Two-electron density-matrix bounds for triplet FeCH₃⁺, (8e, 7o)

The model geometry, chosen for the triplet, is Cs, with these bond lengths in Å: Fe–C 1.92; C–H1 1.10; C–H2, C–H3 1.11. Angles: H1–C–H2 113°, H2–C–H3 112°, H1–C–Fe 110°. H is the Coulomb Hamiltonian of 8 electrons in the 7 natural orbitals of a ³A″ CASSCF/cc-pVDZ solution, with 13 inner orbitals (10 a′, 3 a″) kept full. This finite model is defined by its integrals in double precision, and its lower bounds say nothing about the continuum.

Orbitals (Cs labels; main atomic weights; outer means beyond the valence shells):
1 (a″), 2 (a′): Fe 3d
3 (a′): σ(Fe–C); C 2p 52%, Fe 3d 39%
4 (a″), 5 (a′): Fe 3d
6 (a′): σ*(Fe–C); Fe 3d 58%, C 2p 37%
7 (a′): outer Fe d

The determinant Φ with occupations |2221100⟩ and unpaired spins up lies at −1301.6513 hartree. E is H's lowest triplet eigenvalue, in millihartree (mEh) from there, and −E will be called the correlation energy. How closely does each positivity condition bound E, and what does it forbid?

Energy bounds are rounded outwards (lower ones down, upper ones up). The gaps and percentages that follow come from the printed numbers, and are rounded down where marked ≥.

⟨H⟩ is linear in the one- and two-electron density matrices (the moments), so its minimum under conditions that every state obeys is a lower bound, here certified in interval arithmetic. The minimizing moments are called the optimum. With annihilators a, occupations n = a†a and their total N, ⟨B†B⟩ ≥ 0 for any linear combination B of monomials aa (D), a†a† (Q) or a†a (G). For aaa (T1) or a†aa (T2), the three-electron terms cancel in ⟨B†B + BB†⟩ ≥ 0. With S_z = S = 1, the sum rules are ⟨X(N↑ − 5)⟩ = ⟨X(N↓ − 3)⟩ = ⟨XS₊⟩ = 0 for X = 1 or a†a. They fix 10 ↑↑, 15 ↑↓ and 3 ↓↓ electron pairs, and 1, 8 and 6 hole pairs. The 923 distinct moments fill blocks of these sizes.
operators | A′ | A″
D, Q, ΔS_z = 0 | 29 | 20
D, Q, ΔS_z = ±1 | 11 | 10
G, ΔS_z = 0 | 58 | 40
G, ΔS_z = ±1 | 29 | 20
T1, ΔS_z = ±1/2 | 75 | 72
T1, ΔS_z = ±3/2 | 15 | 20
T2, ΔS_z = ±1/2 | 260 | 230
T2, ΔS_z = ±3/2 | 75 | 72

H couples Φ by V = 194 mEh to a function with occupations |2201120⟩ that lies Δ = 562 above it, so those two alone reach about Δ/2 − √(V² + Δ²/4) = −60. Full CI (298 ³A″ functions) gives a state Ψ with the leading weights |2221100⟩ 0.855, |2201120⟩ 0.074, |2211110⟩ 0.053, |2111111⟩ 0.0066, |2021102⟩ 0.0031, |0221120⟩ 0.0011 and occupations 1.995, 1.980, 1.787, 1.002, 1.001, 0.219, 0.016. Another triplet lies only about 12 mEh higher, so an optimum may resemble a mixture of states more than Ψ. Ψ proves E ≤ −96.2212 and is numerically exact, so a lower bound's gap to that is its own slack. Among cheaper upper bounds, CISD (93 functions) gives −92.0, CISDT (218 functions) gives −94.42 and CISDTQ (289 functions) gives −96.2199, with excitations counted by orbital occupations.

In the ladder, Pauli caps each spin orbital at one electron. An eigenvalue is the least value of a condition's mean square over B with coefficients of norm 1, and the last column has those below −10⁻⁵ of the next two conditions, at each optimum.
conditions | E ≥ | gap | gap over −E | seconds | eigenvalues
D | −3704 | 3607.7788 | 3749% | 0.3 | Q −3.0, G −13
D+Pauli | −1767 | 1670.7788 | 1736% | 0.3 | Q −1.0, G −5.2
DQ | −326 | 229.7788 | 239% | 0.3 | G −0.58, T1 −0.29
DG | −123.2 | 26.9788 | 28% | 0.4 | Q −0.12, T1 −0.12
DQG | −103.86 | 7.6388 | 7.9% | 0.5 | T1 −0.030, T2 −0.060
DQG+T1 | −98.66 | 2.4388 | 2.5% | 0.9 | T2 −0.0054
DQG+T2 | −96.4087 | 0.1875 | 0.19% | 6.5 | T1 −0.00046
DQG+T1+T2 | −96.4033 | 0.1821 | 0.19% | 7.0 | –

D alone lets orbital 2 [Fe 3d] hold 3.32 electrons, and Pauli closes 54% of the D gap.

The D+Pauli optimum violates Q, for example on orbitals 2, 4 [Fe 3d]. For B = a†₂↓a†₄↑, B†B = (1−n₂↓)(1−n₄↑) = 1 − n₂↓ − n₄↑ + n₂↓n₄↑ has the mean 0.001 in Ψ, but −0.880 in that optimum. In all, Q closes 86% of the D+Pauli gap. Imposing this inequality alone gives E ≥ −1753, or 1.0% of the gain from Q. All of Q on these 2 orbitals gives E ≥ −1697, or 4.9% of that gain.

The DQ optimum violates G, for example on orbitals 6 [σ*(Fe–C)] and 7 [outer Fe d]. For B = a†₆↑a₇↓, B†B = (1−n₆↑)n₇↓ = n₇↓ − n₆↑n₇↓ has the mean 0.004 in Ψ, but −0.112 in that optimum. In all, G closes 97% of the DQ gap. Imposing this inequality alone gives E ≥ −317, or 4.1% of the gain from G. All of G on these 2 orbitals gives E ≥ −314, or 5.4% of that gain.

The DG optimum violates Q, for example on orbitals 3 [σ(Fe–C)] and 6 [σ*(Fe–C)]. For B = a†₃↑a†₆↑, B†B = (1−n₃↑)(1−n₆↑) = 1 − n₃↑ − n₆↑ + n₃↑n₆↑ has the rounded mean 0.000 in Ψ, but −0.030 in that optimum. In all, Q closes 72% of the DG gap. Imposing this inequality alone gives E ≥ −122.2, or 5.2% of the gain from Q. All of Q on these 2 orbitals gives E ≥ −109.31, or 72% of that gain.

The DQG optimum violates T1, for example on orbitals 1, 2 [Fe 3d], 3 [σ(Fe–C)], 4 [Fe 3d] and 6 [σ*(Fe–C)]. Take B₁ = a₄↓a₃↓a₂↓ and B₂ = a₆↓a₃↓a₁↓ (braces are anticommutators).
rounded mean of | Ψ | DQG
{B₁†, B₁} = n₂↓n₃↓n₄↓ + (1−n₂↓)(1−n₃↓)(1−n₄↓) = 1 − n₂↓ − n₃↓ − n₄↓ + n₂↓n₃↓ + n₂↓n₄↓ + n₃↓n₄↓ | 0.003 | 0.014
{B₂†, B₂} = n₁↓n₃↓n₆↓ + (1−n₁↓)(1−n₃↓)(1−n₆↓) | 0.001 | −0.003
{B₁†, B₂} = [n₃↓ + (1−n₃↓)]a†₂↓a†₄↓a₆↓a₁↓ = a†₂↓a†₄↓a₆↓a₁↓ | −0.001 | 0.014
The last column's −0.003 for B₂ is already impossible, and the cross term makes it worse. For B = B₁ − B₂, ⟨B†B + BB†⟩ = 0.014 − 0.003 − 2×0.014 = −0.017, against 0.006 in Ψ. In all, T1 closes 68% of the DQG gap. Imposing this 2×2 block alone gives E ≥ −103.81, or 1.0% of the gain from T1. All of T1 on these 5 orbitals gives E ≥ −103.11, or 14% of that gain.

The DQG optimum violates T2, for example on orbitals 1, 2, 4, 5 [Fe 3d] and 6 [σ*(Fe–C)]. Take B₁ = a†₆↑a₅↓a₄↓, B₂ = a†₆↑a₄↓a₂↓ and B₃ = a†₆↑a₅↓a₁↓.
rounded mean of | Ψ | DQG
{B₁†, B₁} = n₄↓n₅↓(1−n₆↑) + (1−n₄↓)(1−n₅↓)n₆↑ = n₆↑ + n₄↓n₅↓ − n₄↓n₆↑ − n₅↓n₆↑ | 0.0964 | 0.0948
{B₂†, B₂} = n₂↓n₄↓(1−n₆↑) + (1−n₂↓)(1−n₄↓)n₆↑ | 0.0057 | 0.0194
{B₃†, B₃} = n₁↓n₅↓(1−n₆↑) + (1−n₁↓)(1−n₅↓)n₆↑ | 0.0023 | 0.0123
{B₁†, B₂} = −[n₄↓(1−n₆↑) − (1−n₄↓)n₆↑]a†₅↓a₂↓ = −(n₄↓ − n₆↑)a†₅↓a₂↓ | 0.0013 | 0.0283
{B₁†, B₃} = [n₅↓(1−n₆↑) − (1−n₅↓)n₆↑]a†₄↓a₁↓ = (n₅↓ − n₆↑)a†₄↓a₁↓ | −0.0015 | −0.0290
{B₂†, B₃} = [(1−n₆↑) + n₆↑]a†₂↓a†₄↓a₅↓a₁↓ = a†₂↓a†₄↓a₅↓a₁↓ | 0.0002 | 0.0045
For B = B₁ − B₂ + 2B₃, the last column gives ⟨B†B + BB†⟩ = 0.0948 + 0.0194 + 4×0.0123 − 2×0.0283 − 4×0.0290 − 4×0.0045 = −0.0272, against 0.1019 in Ψ. In all, T2 closes 98% of the DQG gap. Imposing this 3×3 block alone gives E ≥ −103.84, or 0.3% of the gain from T2. All of T2 on these 5 orbitals gives E ≥ −103.44, or 5.6% of that gain.

The DQG+T1 optimum violates T2, for example on orbitals 2, 5 [Fe 3d] and 7 [outer Fe d]. Take B₁ = a†₅↓a₇↑a₅↑ and B₂ = a†₇↓a₇↑a₂↑.
rounded mean of | Ψ | DQG+T1
{B₁†, B₁} = n₅↑(1−n₅↓)n₇↑ + (1−n₅↑)n₅↓(1−n₇↑) = n₅↓ − n₅↑n₅↓ + n₅↑n₇↑ − n₅↓n₇↑ | 0.0214 | 0.0205
{B₂†, B₂} = n₂↑n₇↑(1−n₇↓) + (1−n₂↑)(1−n₇↑)n₇↓ | 0.0006 | 0.0000
{B₁†, B₂} = −[n₇↑ + (1−n₇↑)]a†₅↑a†₇↓a₅↓a₂↑ = −a†₅↑a†₇↓a₅↓a₂↑ | −0.0021 | −0.0027
In the last column B₂ has a mean square of about zero, which by Cauchy–Schwarz leaves no room for such a cross term. For B = B₁ + 5B₂, ⟨B†B + BB†⟩ = 0.0205 + 25×0.0000 − 10×0.0027 = −0.0065, against 0.0154 in Ψ. In all, T2 closes 93% of the DQG+T1 gap. Imposing this 2×2 block alone gives E ≥ −98.62, or 1.8% of the gain from T2. All of T2 on these 3 orbitals gives E ≥ −98.61, or 2.2% of that gain.

The optima's moments, here and above, are uncertified. In this selection, n with no arrow counts both spins, and S is an orbital's spin.
rounded mean of | Ψ | DQG+T1+T2 | DQG+T1 | DQG | DQ
n₁ | 1.995 | 1.991 | 1.968 | 1.849 | 1.570
n₂ | 1.980 | 1.978 | 1.966 | 1.898 | 1.712
n₃ | 1.787 | 1.788 | 1.789 | 1.791 | 1.609
n₄ | 1.002 | 1.004 | 1.016 | 1.090 | 1.214
n₅ | 1.001 | 1.003 | 1.018 | 1.103 | 1.342
n₆ | 0.219 | 0.220 | 0.226 | 0.248 | 0.416
n₇ | 0.016 | 0.017 | 0.018 | 0.021 | 0.136
a†₆↑a†₆↓a₃↓a₃↑ | −0.254 | −0.253 | −0.253 | −0.255 | −0.322
a†₇↑a†₇↓a₂↓a₂↑ | −0.062 | −0.063 | −0.065 | −0.072 | −0.253
a†₆↑a†₆↓a₁↓a₁↑ | −0.031 | −0.031 | −0.038 | −0.046 | −0.069
S₄·S₅ | 0.249 | 0.248 | 0.242 | 0.207 | 0.040
S₃·S₅ | −0.015 | −0.015 | −0.016 | −0.017 | 0.021

So −96.4033 ≤ E ≤ −96.2212. CISD provably holds at least 92.0/103.86 ≥ 88.5% of the correlation energy by DQG, and 92.0/96.4033 ≥ 95.4% by DQG+T1+T2.